Casimir inequalities for a spin-(3/2, ½) Heisenberg strip with two sites, two triangles and three squares per cell

Each cell n ∈ ℤ has spins aₙ and bₙ of lengths 3/2 and ½ (ħ = 1), and

H = Σₙ [aₙ·bₙ + bₙ·aₙ₊₁ + aₙ·bₙ₊₁ + bₙ·aₙ₊₂ + aₙ·aₙ₊₂].

Bound the ground-state energy per cell, e, in exact rationals by adding angular momenta.

Bounds are rounded outwards (lower ones down, upper ones up), but a fraction's decimal after ≈ is rounded to the nearest. The gap and percentages come from the printed bounds.

Averaged over n, let x = ⟨aₙ·bₙ + bₙ·aₙ₊₁⟩/2, y = ⟨aₙ·bₙ₊₁ + bₙ·aₙ₊₂⟩/2 and z = ⟨aₙ·aₙ₊₂⟩, so that e = 2x + 2y + z. A block here is two groups of spins, with one coupling inside each and one between them. The pairs in a group of total length A add up to [A(A + 1) − Σs(s + 1)]/2, and groups of lengths A ≥ B have a scalar product in [−B(A + 1), AB]. A block's lowest level, averaged over its images under the lattice's symmetries, is a linear inequality on the means, and a linear program combines these.

Single bonds give x ≥ −5/4, y ≥ −5/4 and z ≥ −15/4, so e ≥ −5/2 − 5/2 − 15/4 = −35/4 = −8.75.

Blocks of three spins:
- (a₁ + b₁ + a₃)² ≥ 3/4 (spin ½ or more) puts its three pairs' sum at or above (3/4 − 2×15/4 − 3/4)/2, so x + y + z ≥ −15/4 (the last optimum had −25/4).
- With a₁ + a₃ of length 0, 1, 2 or 3, 4 b₁·(a₁ + a₃) + a₁·a₃ is at least 0 − 15/4 = −15/4, −4 − 11/4 = −27/4, −6 − 3/4 = −27/4 or −8 + 9/4 = −23/4, so 4x + 4y + z ≥ −27/4 (was −55/4).
Then e = (2/3)(x + y + z) + (1/3)(4x + 4y + z) ≥ −5/2 − 9/4 = −19/4 = −4.75. An optimal point is x = 0, y = −1, z = −11/4. Such blocks of four, five or six gain nothing in x, y and z alone.

Bring in the uncoupled p = ⟨aₙ·aₙ₊₁⟩ and q = ⟨aₙ·aₙ₊₃⟩, which must cancel in the end:
- With a₁ + a₂ + a₃ + a₄ of length 0, 1, 2, 3, 4, 5 or 6, 4 b₂·(a₁ + a₂ + a₃ + a₄) + a₁·a₂ + a₁·a₃ + a₁·a₄ + a₂·a₃ + a₂·a₄ + a₃·a₄ is at least −15/2, −21/2, −21/2, −19/2, −15/2, −9/2 or −1/2, so 8x + 8y + 2z + 3p + q ≥ −21/2.
- a₃·(a₁ + a₅) ≥ −3/2×(3 + 1), so z ≥ −3.
- Of the 16 choices of length for a₁ + a₃ and a₂ + a₄, −2 (a₁ + a₃)·(a₂ + a₄) + a₁·a₃ + 2 a₂·a₄ is least at (0, 0), (3, 2) and (3, 3), the first giving 0 − 15/4 − 15/2 = −45/4, so 3z − 6p − 2q ≥ −45/4.
Then e = (1/4)(8x + 8y + 2z + 3p + q) + (1/8)z + (1/8)(3z − 6p − 2q) ≥ −21/8 − 3/8 − 45/32 = −141/32 ≈ −4.4063. An optimal point is x = 3/64, y = −3/4, z = −3, p = 0, q = 9/8.

Bring in the uncoupled r = ⟨aₙ·bₙ₊₂ + bₙ·aₙ₊₃⟩/2, which must cancel in the end:
- With a₁ + a₂ + a₃ + a₄ of length 0, 1, 2, 3, 4, 5 or 6, 6 b₂·(a₁ + a₂ + a₃ + a₄) + a₁·a₂ + a₁·a₃ + a₁·a₄ + a₂·a₃ + a₂·a₄ + a₃·a₄ is at least −15/2, −25/2, −27/2, −27/2, −25/2, −21/2 or −15/2, so 12x + 12y + 2z + 3p + q ≥ −27/2.
- Of the 16 choices of length for a₁ + b₁ + a₃ and a₂ + a₄, −8 (a₂ + a₄)·(a₁ + b₁ + a₃) + 9 (a₁·b₁ + a₁·a₃ + b₁·a₃) + 4 a₂·a₄ is least at (½, 0), (½, 1) and (5/2, 3), the first giving 0 − 135/4 − 15 = −195/4, so x + 9y + 13z − 24p − 8q − 8r ≥ −195/4.
- With b₂ + a₃ of length 1 or 2, (a₁ + a₅)·(b₂ + a₃) + 2 b₂·a₃ is at least −4 − 5/2 = −13/2 or −8 + 3/2 = −13/2, so 2x + y + 2z + r ≥ −13/2.
Then e = (23/180)(8x + 8y + 2z + 3p + q) + (1/20)(12x + 12y + 2z + 3p + q) + (1/45)(x + 9y + 13z − 24p − 8q − 8r) + (8/45)(2x + y + 2z + r) ≥ −161/120 − 27/40 − 13/12 − 52/45 = −383/90 ≈ −4.2556. An optimal point is x = −179/360, y = −91/360, z = −124/45, p = 179/240, q = −883/720, r = 31/120.

All two-group blocks of up to six among nine consecutive spins (ordered a₁, b₁, a₂, …), with 12 unknowns, give e ≥ −4.1136 from 9 inequalities, a separate certificate that is not printed. The uncoupled p, q and r were picked with hindsight, by trying subsets of the means in this program's certificate.

From above, take products of blocks in which two groups at full length are coupled to their least total spin. The projection theorem gives the moments, and a bond between blocks has their product. Periods of 1, 2, 3 and 4 cells were searched.
- Single spins, repeated every four cells: point a₁, b₁, b₂, b₃, a₄, b₄ up and a₂, a₃ down. Then x = (4×3/4 − 4×3/4)/8 = 0, y = (4×3/4 − 4×3/4)/8 = 0 and z = −9/4, so e ≤ −9/4 = −2.25.
- Pairs, repeated every four cells: couple a₂ with b₁ to total spin 1, pointing up, so that ⟨b₁·a₂⟩ = −5/4, ⟨aᶻ₂⟩ = 5/4 and ⟨bᶻ₁⟩ = −1/4; likewise a₄ with b₂, pointing down; likewise a₃ with b₃, pointing down; likewise a₅ with b₄, pointing up. Then x = (−3×5/16 + 2×5/16 − 3×5/4)/8 = −65/128, y = (6×5/16 − 5/4 − 5/16)/8 = 5/128 and z = −25/16, so e ≤ −5/2 = −2.5.
- Up to four spins, repeated every four cells: couple a₁ + a₂ (spin 3) with b₁ + b₂ (spin 1) to total spin 2, pointing up, so that, for example, ⟨a₁·b₁⟩ = −1, ⟨aᶻ₁⟩ = 4/3 and ⟨bᶻ₁⟩ = −1/3; likewise a₃ + a₄ with b₃ + b₄, pointing down. Then x = (−6×1 + 2×4/9)/8 = −23/36, y = (−2×1 + 6×4/9)/8 = 1/12 and z = −16/9, so e ≤ −26/9 ≈ −2.8889.

Numerically, locally translation-invariant density matrices on 8 spins certify e ≥ −4.25001 (1 s for the best cluster tried), and a matrix-product state of bond dimension 32 certifies e ≤ −3.506 (2 s). The gap between the rational bounds −4.1136 (from all two-group blocks) and −26/9 is 1.22, about 35% of |e| ≈ 3.506.

The matrix-product state has x = −0.409, y = −0.304, z = −2.081, p = 0.276, q = 0.057 and r = −0.099 (uncertified). Its excess over −383/90, which includes its own error, is the sum of each inequality's slack times its multiplier:

inequality | slack | multiplier | product
8x + 8y + 2z + 3p + q ≥ −21/2 | 1.519 | 23/180 | 0.194
12x + 12y + 2z + 3p + q ≥ −27/2 | 1.667 | 1/20 | 0.083
x + 9y + 13z − 24p − 8q − 8r ≥ −195/4 | 12.264 | 1/45 | 0.273
2x + y + 2z + r ≥ −13/2 | 1.117 | 8/45 | 0.199

These products, from the rounded means, add up to 0.749.

With coupling J on the z bonds, e = 2x + 2y + Jz. Keep to coupled pairs. Other blocks then matter too:
- b₂·(a₁ + a₂ + a₃ + a₄) ≥ −½×(6 + 1), so x + y ≥ −7/4.
- With a₁ + a₃ of length 0, 1, 2 or 3, 6 b₁·(a₁ + a₃) + a₁·a₃ is at least 0 − 15/4 = −15/4, −6 − 11/4 = −35/4, −9 − 3/4 = −39/4 or −12 + 9/4 = −39/4, so 6x + 6y + z ≥ −39/4.

J | optimal x, y, z | e ≥
0 to 1/3 | −3/4, −1, 3/4 | −7/2 + (3/4)J
1/3 to 1/2 | −1/2, −1, −3/4 | −3 − (3/4)J
1/2 to 2 | 0, −1, −11/4 | −2 − (11/4)J
2 to 4 | 0, −3/4, −3 | −3/2 − 3J